Temple and Schur bounds for Fe₄ as a sulfide-bridged cubane

Sites 1, 2, 3 are Fe²⁺ (s = 2); site 4 is Fe³⁺ (s = 5/2). H = Σ J Sᵢ·Sⱼ over 6 bonds (model values, cm⁻¹):
J = 130 on 2–4
J = 100 on 1–3, 1–4, 2–3
J = 80 on 1–2
J = 70 on 3–4
Bound E(S), the lowest energy of total spin S, and find the ground state's spin.

Bounds are rounded outwards (lower ones down, upper ones up), and the squared elements w and the terms of Schur's sum are rounded up. Errors and differences come from the printed numbers.

With S(…) summing spins, H is H₀ = 80 S₁·S₂ + 70 S₃·S₄ + 100 S(1,2)·S(3,4) plus V = 30 S₂·S₄. If S(1,2) and S(3,4) have spins a and b, H₀ has Kambe's levels ε = −10 a(a+1) − 15 b(b+1) + 50 S(S+1) − 996.25. Also 30 S₂·S₄ ≥ −30×2×(5/2 + 1) = −210.

By Weyl, a sector's nth level is at least its nth ε − 210; ρ is this bound for n = 2. Its first Kambe state has ⟨H⟩ = η ≥ E, where each bond of V adds J × projection factors × the dot product of the groups it joins. V's squared elements w to other states follow from 6j symbols, and only nonzero ones are listed. Temple gives E ≥ η − Σw/(ρ − η) if η < ρ. The Schur complement gives E ≥ L if L < ρ and Σ w/(ε − 210 − L) ≤ η − L.

S = 1/2, 9 multiplets: (a, b) = (4, 9/2) at ε = −1530, (4, 7/2) at −1395, (3, 7/2) at −1315, (3, 5/2) at −1210, …
  η = −1530 + 30×(1/2)×(5/9)×(−22) = −5140/3, between −1713.334 and −1713.333, and ρ = −1605.
  To (4, 7/2) at −1395: w = 30²×25/162 < 138.9
  To (3, 7/2) at −1315: w = 30²×25/18 = 1250
  Temple: E ≥ −1713.334 − 1388.9/108.333 ≥ −1726.16.
  Schur: L = −1720.92 works, as 138.9/115.92 + 1250/195.92 ≤ 1.199 + 6.381 = 7.58 ≤ 7.586.

S = 3/2, 15 multiplets: (a, b) = (4, 9/2) at ε = −1380, (3, 9/2) at −1300, (4, 7/2) at −1245, (3, 7/2) at −1165, …
  η = −1380 + 30×(1/2)×(5/9)×(−41/2) = −9305/6, between −1550.83334 and −1550.83333, and ρ = −1510.
  To (3, 9/2) at −1300: w = 30²×275/432 < 572.917
  To (4, 7/2) at −1245: w = 30²×385/648 < 534.723
  To (3, 7/2) at −1165: w = 30²×275/216 < 1145.84
  Temple: E ≥ −1550.83334 − 2253.48/40.83333 ≥ −1606.03, worse than Weyl's −1590.
  Schur: L = −1570.74 works, as 572.917/60.74 + 534.723/115.74 + 1145.84/195.74 ≤ 9.43229 + 4.62004 + 5.85389 = 19.90622 ≤ 19.90666.

Diagonalization certifies −1718.5114 ≤ E(1/2) ≤ −1718.5113. Errors from that upper end, relative to η − E ≈ −1713.333 + 1718.5113 = 5.1783, with Schur and Ritz keeping the lowest Kambe states exactly:
  Weyl: ≥ −1740 (415%)
  Temple: ≥ −1726.16 (148%)
  1 state: ≥ −1720.92 (47%), ≤ −1713.333 (100%)
  2 states: ≥ −1720.28 (34%), ≤ −1714.17 (84%)
  3 states: ≥ −1718.586 (1.4%), ≤ −1718.33 (3.5%)
  5 states: ≥ −1718.5132 (0.037%), ≤ −1718.5069 (0.085%)
Second-order perturbation theory, −1713.333 − 138.9/135 − 1250/215 ≈ −1720.18, is too low by 32% of η − E.

For other spins Weyl gives E(5/2) ≥ −1340 from (4, 9/2), E(7/2) ≥ −990 from (4, 9/2), E(9/2) ≥ −540 from (4, 9/2), and no less for the rest. So S = 1/2 is lowest, by between −1570.74 + 1718.5113 = 147.7713 and −1550.83333 + 1718.5114 = 167.67807 cm⁻¹.